Bosons with three-body repulsion on the three-dimensional Lieb lattice at filling 1/2

Each site of the infinite three-dimensional Lieb lattice (A sites at the corners of cubes and B sites on their edges) holds any number of bosons, n = b†b. An A site (1/4 of all) has 6 neighbours, and a B site has 2 neighbours.
H = −Σ_⟨ij⟩ K_ij + Σ u_i, with K_ij = b_i†b_j + h.c. and u = (4/3)n(n − 1)(n − 2).
Bound e, the lowest energy per site at mean density ⟨n⟩ = 1/2.

Bounds and percentage ranges are rounded outwards (lower ends down, upper ends up), and the tail's coefficients down. Gaps and other percentages come from the printed numbers.

Anderson's bound writes H as a sum of overlapping cluster Hamiltonians h, each at least its lowest level. A chemical potential handles the density: replacing u by v = u + 3.46n shifts e by 1.73. Each h conserves N = Σ n, so small N can be diagonalized (levels at or near the minimum are rounded down, to certified floors). For the tail of large N, h is bounded by a sum of one-site floors, since ±K_ij ≤ n_i + n_j.
A bond, from A to B, has h = −K₁₂ + (1/6)v₁ + ½v₂. On |0, 2⟩, |1, 1⟩, |2, 0⟩ it is [3.46, −√2, 0; −√2, 173/75, −√2; 0, −√2, 173/150]. For N = 0…3 the lowest levels are 0, −0.001, −0.0021, 0.478. For whole n the floor is (2/9)n³ − (2/3)n² + (19/900)n ≥ 0.7n − 337/150 on A and (2/3)n³ − 2n² + (619/300)n ≥ 0.7n on B, so h ≥ 0.7N − 337/150, which is at least 0.5533 from N = 4 on. So e ≥ −1.73 + 3/2 × (−0.0021) ≥ −1.734.

For the star of bonds around an A site, let h be u + 2.83n at the centre, plus the mean of 3u + 8.49n − 6K over its 6 neighbours. For N = 0…6 the lowest levels are 0, −0.427, −0.854, −1.0646, −1.064, −0.874, −0.506, and none is below 0.033 from there to N = 14. For whole n the floor is (4/3)n³ − 4n² − (151/300)n ≥ 4n − 14.34 on the centre and (2/3)n³ − 2n² + 1.7483n ≥ 4n − 7.1701 on each of 6 tips, so h ≥ 4N − 57.3606, which is at least 2.6394 from N = 15 on. The stars add up to H with u replaced by u + 2.83n, so e ≥ −1.415 + 1/4 × (−1.0646) ≥ −1.682.

Trial states bound e from above. The best Gutzwiller product of one-site states that was found has probabilities P(0), P(1), … ≈ 0.355, 0.427, 0.197, 0.021, <0.001, … with |⟨b⟩| = 0.92 on A, and 0.679, 0.272, 0.047, 0.002, <0.001, … with |⟨b⟩| = 0.61 on B. From its unrounded amplitudes, on-site energy 0.056 and hopping −1.666 give e ≤ −1.610. Products of clusters of 2 and 1 sites, holding 1/6 of the bonds, give −1.612. Those of 4 sites, holding 1/2 of the bonds, give −1.616.

In the table, a cluster's bonds first have equal weights within a class, each with its share of its ends. Then each u, n and bond gets its own weight. The chemical potential is optimized for every entry. Sectors up to the listed N (lower for a row's smaller clusters) are certified one by one, on symmetric states, which hold the lowest level by Perron–Frobenius. A double star is a bond and every bond that touches it. Gaps from the reweighted bounds to −1.616 are relative to T = 1.67, the size of the hopping energy in the cluster product.
clusters | sites | N ≤ | states in the largest sector | e ≥ (equal) | e ≥ (reweighted) | gap | seconds
bonds | 2 | 24 | 25 | −1.733 | −1.733 | 7.0% | 0.09
stars | 7, 3 | 14 | 388 | −1.689 | −1.682 | 4.0% | 0.5
double stars | 8 | 19 | 19520 | −1.671 | −1.669 | 3.2% | 10

Once averaged over the lattice's symmetries, a state has the same ⟨n⟩, ⟨u⟩ and ⟨K⟩ throughout each class, and reweighting exploits that. The optimum of the equally weighted double stars has these uncertified averages:
part | averages | its best share of the class's u or K
α: 1 B site of degree 2 | ⟨n⟩ = 0.37, ⟨u⟩ = 0.01 | 0.36
β: 1 A site of degree 6 | ⟨n⟩ = 0.93, ⟨u⟩ = 0.12 | 0.96
γ: 5 B sites of degree 1 | ⟨n⟩ = 0.35, ⟨u⟩ = 0.005 | 0.64
δ: 1 A site of degree 1 | ⟨n⟩ = 0.96, ⟨u⟩ = 0.06 | 0.04
1 bond α–β | ⟨K⟩ = 1.14 | 0.24
5 bonds β–γ | ⟨K⟩ = 1.12 | 0.66
1 bond α–δ | ⟨K⟩ = 1.18 | 0.10
After reweighting, ⟨u⟩ = 0.01 on B sites, ⟨u⟩ = 0.11 on A sites and ⟨K⟩ = 1.13 on bonds. Leaving the weights of n, of u or of the bonds unoptimized gives −1.669, −1.669 or −1.670. With all weights free, also making equivalent sites agree on every P(n) up to n = 4 gives −1.668. At the reweighted optimum (−1.669) the 8-site cluster has N = 4. Thus −1.668 ≤ e ≤ −1.616, and the Gutzwiller bound is too high by 0.35% to 3.5% of T.

With the hopping scaled by s, using reweighted stars:
s | e ≥ | Gutzwiller e ≤ | its largest |⟨b⟩|
1/4 | −0.411 | −0.385 | 0.86
1/2 | −0.831 | −0.786 | 0.89
3/4 | −1.255 | −1.195 | 0.90
5/4 | −2.110 | −2.027 | 0.93
3/2 | −2.540 | −2.448 | 0.93
2 | −3.401 | −3.293 | 0.94
As e is concave in s, the true hopping energy at s = 1 is at least (−3.401 + 1.616)/1 = −1.785 and at most (−1.616 + 0.411)/0.75 < −1.606.